A donor at the centre of a square quantum well

An electron between hard walls at z = 0 and 2.5 has H = ½p² − 1/r, with r measured from z = 1.25 on the axis, in effective atomic units. In the continuum, enclose E, the third level with L_z = 0 that is even about the midplane, measured from (2/25)π².

Bounds are rounded outwards (lower ones down, upper ones up), with the costs Δ rounded down, and θ and the lowest K up. Percentages come from the printed bounds, and the one after “at most” is rounded up.

With ρ the distance in the plane, 1/r ≤ 1/ρ gives the two-dimensional level n = 5/2, E ≥ −2/25.

Subband n is sin(nπz/2.5). The next six subbands of even parity, 3, 5, 7, 9, 11 and 13, cost 8, 24, 48, 80, 120 and 168 times (2/25)π² more than the lowest, or at least Δ = 6.31, 18.9, 37.8, 63.1, 94.7 and 132. Hydrogen's ground state gives ⟨1/r⟩ ≤ √(2⟨K⟩) for the whole kinetic energy K. The ratio of that bound to K's excess over the threshold falls as K grows. So in the higher subbands it is greatest at their lowest K, about 7.11, where it's √14.22/6.31 ≤ θ = 0.6. So 0.4Δ is left after the attraction. Let V(ρ) be the elements of 1/r from the lowest subband, with V₁ the diagonal one. Keeping that subband alone, the planar well of depth V₁ bounds E from above. Completing a square with each higher subband's remaining cost gives the deeper well W = V₁ + ΣV²/(0.4Δ), which bounds it from below. The table shows three of the V. Its W sums five, unrounded, and charges the rest of the variance to the sixth Δ.
ρ | 1/ρ | V₁ | V to 3 | V to 5 | V to 7 | variance of 1/r | W | 0.99/ρ + 0.0013
0.1 | 10.0 | 3.86 | −2.0 | 1.2 | −0.82 | 6.8 | 5.72 | 9.90
0.2 | 5.00 | 2.82 | −1.1 | 0.49 | −0.26 | 1.6 | 3.35 | 4.95
0.4 | 2.50 | 1.87 | −0.46 | 0.11 | −0.039 | 0.23 | 1.96 | 2.48
0.7 | 1.43 | 1.24 | −0.17 | 0.011 | −0.0050 | 0.029 | 1.25 | 1.42
1 | 1.00 | 0.923 | −0.078 | −0.0022 | −0.0021 | 0.0061 | 0.925 | 0.991
2 | 0.500 | 0.488 | −0.013 | −0.0017 | −6.0e-4 | 1.7e-4 | 0.488 | 0.496
4 | 0.250 | 0.248 | −0.0018 | −3.1e-4 | −1.1e-4 | 3.3e-6 | 0.248 | 0.249
8 | 0.125 | 0.125 | −2.3e-4 | −4.2e-5 | −1.5e-5 | 5.5e-8 | 0.125 | 0.125
20 | 0.0500 | 0.0500 | −1.5e-5 | −2.7e-6 | −9.6e-7 | 2.3e-10 | 0.0500 | 0.0508
30 | 0.0333 | 0.0333 | −4.4e-6 | −8.1e-7 | −2.8e-7 | 2.0e-11 | 0.0333 | 0.0343
The last column is proved to exceed W, so E ≥ −0.0013 − 0.99²/(2·2.5²) ≥ −0.0798. The mean squared separation along z is 6.25·(1/12 − 0.5/π²) ≈ 0.204, so far out V₁ ≈ 1/ρ − 0.102/ρ³.

Fine staircases put V₁'s level between −0.06587 and −0.06564, so E ≤ −0.06564. All the V² add up to the variance of 1/r in the lowest subband, so W's sum can stop after a few terms, with the remainder charged to the next Δ:
terms | next Δ | lower | gap/binding | seconds
0 | 6.31 | −0.07186 | 9.5% | 0.7
1 | 18.9 | −0.06945 | 5.8% | 0.7
2 | 37.8 | −0.06908 | 5.2% | 0.7
3 | 63.1 | −0.06897 | 5.1% | 0.7
5 | 132 | −0.06891 | 5.0% | 0.7
So one subband misses at most 5.0% of the binding energy, which is taken at the upper bound. The staircases' own error is 7.0% of the last gap.

The one-subband state has ⟨ρ⟩ ≈ 11.5 and ⟨V₁⟩ ≈ 0.124, and ⟨V²⟩/Δ is 0.0059/6.31 ≈ 9.4e-4 for 3, 0.0019/18.9 ≈ 1.0e-4 for 5, 0.0010/37.8 ≈ 2.6e-5 for 7, 5.9e-4/63.1 ≈ 9.4e-6 for 9 and 4.0e-4/94.7 ≈ 4.2e-6 for 11 (uncertified).

Moving the donor (at the centre only odd n couple):
its z | θ | lower | upper | gap/binding
1.25 | 0.6 | −0.06891 | −0.06564 | 5.0%
0.9375 | over 0.75 | not tried | – | –
0.625 | over 0.75 | not tried | – | –
0.3125 | over 0.75 | not tried | – | –
0 | over 0.75 | not tried | – | –
−0.625 | over 0.75 | not tried | – | –